One qubit and three modes with transverse coupling

With Pauli matrices X, Y, Z and untruncated oscillators a, b and c, in units of a's quantum,
H = 0.5Z + a†a + b†b + c†c + 0.8X(a + a†) + 0.6X(b + b†) + 0.6X(c + c†).
Bound the ground energy E from below, by sums of squares and by constraints on the ground state's moments.

Bounds are rounded outwards (lower ones down, upper ones up). Gaps and percentages come from the printed numbers, unless stated otherwise.

H is real and commutes with Z(−1)^(a†a + b†b + c†c) and the relabelling (c → b, b → c). A Ritz state with up to 12 quanta gives E ≤ −1.45260, which is S ≈ 0.953 below the uncoupled level at −0.500. Dropping the squares A†A with A = 0.8X + a, A†A with A = 0.6X + b and A†A with A = 0.6X + c leaves −1.36 + 0.5Z, so E ≥ −1.8600, a gap of 0.43 S.

Any other squares A†A may be dropped too, if what remains acts on the qubit alone. Letting A combine a, a†, b, b†, c, c† and qubit operators of the same symmetry gives −1.5705, closing 71% of that gap. Further terms in A, the best pair first, with the runners-up in brackets:
Za and Za†: −1.5142, 85% closed (in their place, the pair with Zb would reach about −1.5298 and that with Zc −1.5298).
Zb and Zb†: −1.5016, 88% closed (in their place, the pair with Zc would reach about −1.5016).
Zc and Zc†: −1.4931, 90% closed.

Pruned and rounded, such a certificate is H = R + Σ Qᵢⱼvᵢ†vⱼ, with Q positive semidefinite and given by its lower triangle:
v = (X, iY, a, b, b†, c, c†, Za, Za†),
Q = [0.762; −0.25, 0.679; 0.004, −0.001, 0.006; 0.549, −0.051, 0, 0.976; 0.051, −0.051, 0, 0, 0.024; 0.549, −0.051, 0, −0.023, 0, 0.976; 0.051, −0.051, 0, 0, 0.023, 0, 0.024; −0.068, 0.728, 0, 0.032, −0.001, 0.032, −0.001, 0.95; −0.069, 0.068, 0, 0.001, −0.032, 0.001, −0.032, 0, 0.044].
Expanding reproduces H's terms with oscillators, here up to adjoints and relabelling:
Xa: 0.004 + 0.728 + 0.068 = 0.8
Xb: 0.549 + 0.051 = 0.6
a†a: 0.006 + 0.95 + 0.044 = 1
b†b: 0.976 + 0.024 = 1
iYa: 0.068 − 0.069 + 0.001 = 0
iYb: 0.051 − 0.051 = 0
c†b: −0.023 + 0.023 = 0
Zab: 0.001 − 0.001 = 0
Zb†a: 0.032 − 0.032 = 0
What remains is R = −1.533, so E ≥ −1.533. This short version closes 80% of the first gap.

Allowing every A that is linear in the oscillators is the same as minimizing ⟨H⟩ over moments of degree 2 with all ⟨A†A⟩ ≥ 0, and gives −1.4931. An eigenstate also has ⟨[H, O]⟩ = 0, which that optimum violates. Of the most violated cases, these four gain most, with shares from unrounded bounds:
[H, Xb] = −0.6 − Xb + iYb has the mean 0.052. Imposed alone, it closes 11% of what is left.
[H, Xa] = −0.8 − Xa + iYa has the mean 0.069. Imposed alone, it closes 9.3% of what is left.
[H, iYb] = −0.6Z + Xb − iYb − 1.6(Zab + Za†b) − 1.2(Zb² + Zb†b + Zbc + Zc†b) has the mean 0.052. Imposed alone, it closes under 1% of what is left.
[H, iYa] = −0.8Z + Xa − iYa − 1.6(Za² + Za†a) − 1.2(Zab + Zb†a + Zac + Zc†a) has the mean 0.069. Imposed alone, it closes under 1% of what is left.
A ground state has ⟨O†[H, O]⟩ ≥ 0 as well, since O cannot lower its energy. The cases that limit the fourth moments are
O = a²: ⟨1.6Xa†²a + 2a†²a²⟩ ≤ 0.
O = ab: ⟨0.6Xa†b†a + 0.8Xa†b†b + 2a†b†ab⟩ ≤ 0.
O = ac: ⟨0.6Xa†c†a + 0.8Xa†c†c + 2a†c†ac⟩ ≤ 0.
O = b²: ⟨1.2Xb†²b + 2b†²b²⟩ ≤ 0.
O = bc: ⟨0.6(Xb†c†b + Xb†c†c) + 2b†c†bc⟩ ≤ 0.
O = c²: ⟨1.2Xc†²c + 2c†²c²⟩ ≤ 0.

In the table O runs over the products whose commutator fits the degree, and ⟨Oᵢ†[H, Oⱼ]⟩ is a positive matrix.
constraints | moments | lower bound | gap/S | time
degree 2: squares | 21 | −1.4931 | 0.042 | 10 ms
and [H, O] | 21 | −1.4714 | 0.020 | 10 ms
and O†[H, O] | 21 | −1.4714 | 0.020 | 30 ms
degree 4: squares alone | 129 | −1.4931 | 0.042 | 0.1 s
and O†[H, O] for O = a², ab, ac, b², bc, c² | 129 | −1.4586 | 0.0063 | 0.1 s
and [H, O] | 129 | −1.4554 | 0.0029 | 0.1 s
and O†[H, O] | 129 | −1.45326 | 6.9e-4 | 0.2 s
Squares of degree 4 alone gain nothing, as their quartic terms cannot cancel. The solver's residuals are bounded with the ground state's ‖aᵏψ‖ ≤ 0.8ᵏ, ‖bᵏψ‖ ≤ 0.6ᵏ and ‖cᵏψ‖ ≤ 0.6ᵏ, which follow from taking those powers for O. Maximizing ⟨H⟩ under the last row's constraints gives E ≤ −1.437 with no trial state.

With ⟨H⟩ held below the Ritz bound, the sixth row encloses these moments of the equal mixture of ground states:
moment | first row's optimum (uncertified) | proved
⟨Z⟩ | −0.354 | [−0.33, −0.30]
⟨Xa⟩ | −0.727 | [−0.709, −0.698]
⟨Xb⟩ | −0.546 | [−0.532, −0.524]
⟨a²⟩ | 0.582 | [0.559, 0.567]
⟨a†a⟩ | 0.544 | [0.50, 0.53]
⟨b†b⟩ | 0.306 | [0.286, 0.294]